Stretching zero-point energy of fluorine nitrate

Consider the 4 bonds of fluorine nitrate (SMILES O=[N+]([O-])OF), with the dihedral O–N–O–F near 0°, leaving out all other motion: 1 is O–F (1.396 Å, a = 1.98 Å⁻¹); 2 is N–O (1.515 Å, a = 1.77 Å⁻¹); 3 is N–O (1.181 Å, a = 2.66 Å⁻¹); 4 is N–O (1.186 Å, a = 2.64 Å⁻¹). With Δrᵢ a bond's extension and aᵢ its Morse parameter, let xᵢ = aᵢΔrᵢ ∈ ℝ, pᵢ = −i∂/∂xᵢ and yᵢ = 1 − exp(−xᵢ). Wilson's kinetic matrix and B3LYP/def2-SVP force constants, rounded and without couplings under 0.4%, give symmetric matrices g and f. In cm⁻¹, H = p·gp + y·fy, with

p·gp = 7.61p₁² + 7.07p₂² + 16p₃² + 15.7p₄² − 2.2p₁p₂ − 5p₂p₃ − 3.5p₂p₄ − 12p₃p₄,
y·fy = 32800y₁² + 18000y₂² + 48400y₃² + 47700y₄² + 5900y₁y₂ + 1900y₁y₃ + 590y₁y₄ + 8200y₂y₃ + 9800y₂y₄ + 10000y₃y₄.

Bound its lowest eigenvalue E. All claims are about this model, not about experiment.

Bounds, including any figure marked "at least", are rounded outwards (lower ones down, upper ones up); within lower bounds, ε and d·η/2 are rounded up, and the bonds' energies down. The percentages below come from the printed numbers.

Uncoupled, each bond would be a Morse oscillator with energy √(gᵢᵢfᵢᵢ) − gᵢᵢ/4, in all 497.705 + 354.968 + 876.000 + 861.459 = 2590.132. Since |2gᵢⱼpᵢpⱼ| ≤ ε(gᵢᵢpᵢ² + gⱼⱼpⱼ²) for ε = |gᵢⱼ|/√(gᵢᵢgⱼⱼ), and likewise for f, paying for the cross terms leaves the shares (0.85, 0.447, 0.385, 0.454) of the gᵢᵢ and (0.846, 0.571, 0.732, 0.719) of the fᵢᵢ. So E ≥ 422.04 + 179.43 + 465.62 + 492.64 = 1559.73, and with one quantum in bond 2 the next level is at least 1913.86.

Completing a square with any vector field F(x) gives p·gp ≥ div F − F·g⁻¹F. Take F = N(y − η) for a matrix N with diagonal d, so that div F = Σdᵢ(1 − yᵢ), and put η = f⁻¹d/2. What remains is a quadratic form, and

E ≥ tr N − d·η/2 whenever f − Nᵀg⁻¹N ⪰ 0.

For N = diag(477.2, 278.7, 649.8, 659.3) that matrix has the pivots 2080, 4990, 11700, 5.64, and E ≥ 2065 − 5.91. The choice N = √(gf) makes the matrix vanish. Its trace is half the sum of the harmonic frequencies 655.4, 991.9, 1415.0, 1941.3, which before their rounding is at least 2501.76. It has d = (496.41, 325.34, 846.62, 833.40) and η = (0.00691, 0.00416, 0.00748, 0.00748), whose unrounded values give d·η/2 ≤ 8.68.

From above, take the product of exp(−bᵢ(1 − mᵢ)xᵢ + bᵢyᵢ), with b = (65.65, 50.46, 55, 55.12) and means ⟨y⟩ = m = (0.00688, 0.00492, 0.00774, 0.00771). Its energy is 1291.53 (kinetic) + 1291.52 (variances) + 9.34 (m·fm). Ritz's method multiplies it by polynomials in y. Each distance below is to the best opposite bound, 2493.08 or 2493.45, relative to the anharmonic correction 8.68.

method | bound | distance | time
N diagonal | ≥ 2059.09 | 5000% | 30 ms
N on bonds that meet (12 entries) | ≥ 2487.8 | 65% | 30 ms
N full (16 entries) | ≥ 2493.08 | 4.3% | 10 ms
degree 0 (1 function) | ≤ 2592.4 | 1140% | 20 ms
degree 2 (15 functions) | ≤ 2501.3 | 95% | 30 ms
degree 4 (70 functions) | ≤ 2494.2 | 13% | 30 ms
degree 6 (210 functions) | ≤ 2493.52 | 5.1% | 40 ms
degree 8 (495 functions) | ≤ 2493.45 | 4.3% | 50 ms

Temple's inequality cannot start, since 1913.86 is 580 below the trial energy. So 2493.08 ≤ E ≤ 2493.45 for fluorine nitrate, and the uncoupled value is too high by at least 96.

Forcing some entries of N to zero, and maximizing its trace again, shows what the 5 kinds of pair with the largest |NᵢⱼNⱼᵢ| are worth; the loss is the fall in the lower bound. Couplings are relative to the geometric mean of the diagonal, and the correlation of the y's is the Ritz state's.

pairs | bonds | in g | in f | correlation | loss
(3,4) | N–O, N–O | −0.379 | 0.104 | −0.235 | 250
(2,4) | N–O, N–O | −0.166 | 0.167 | −0.158 | 30
(2,3) | N–O, N–O | −0.235 | 0.139 | −0.171 | 84
(1,2) | O–F, N–O | −0.150 | 0.121 | −0.133 | 5.6
(1,3) | O–F, N–O | 0 | 0.024 | −0.004 | 0.49

Gaps and ratios use the printed bounds unless stated. Intermediate decimals and uncertified values are each rounded from full precision. The final lower bound is that of the full N, kept to eight decimals.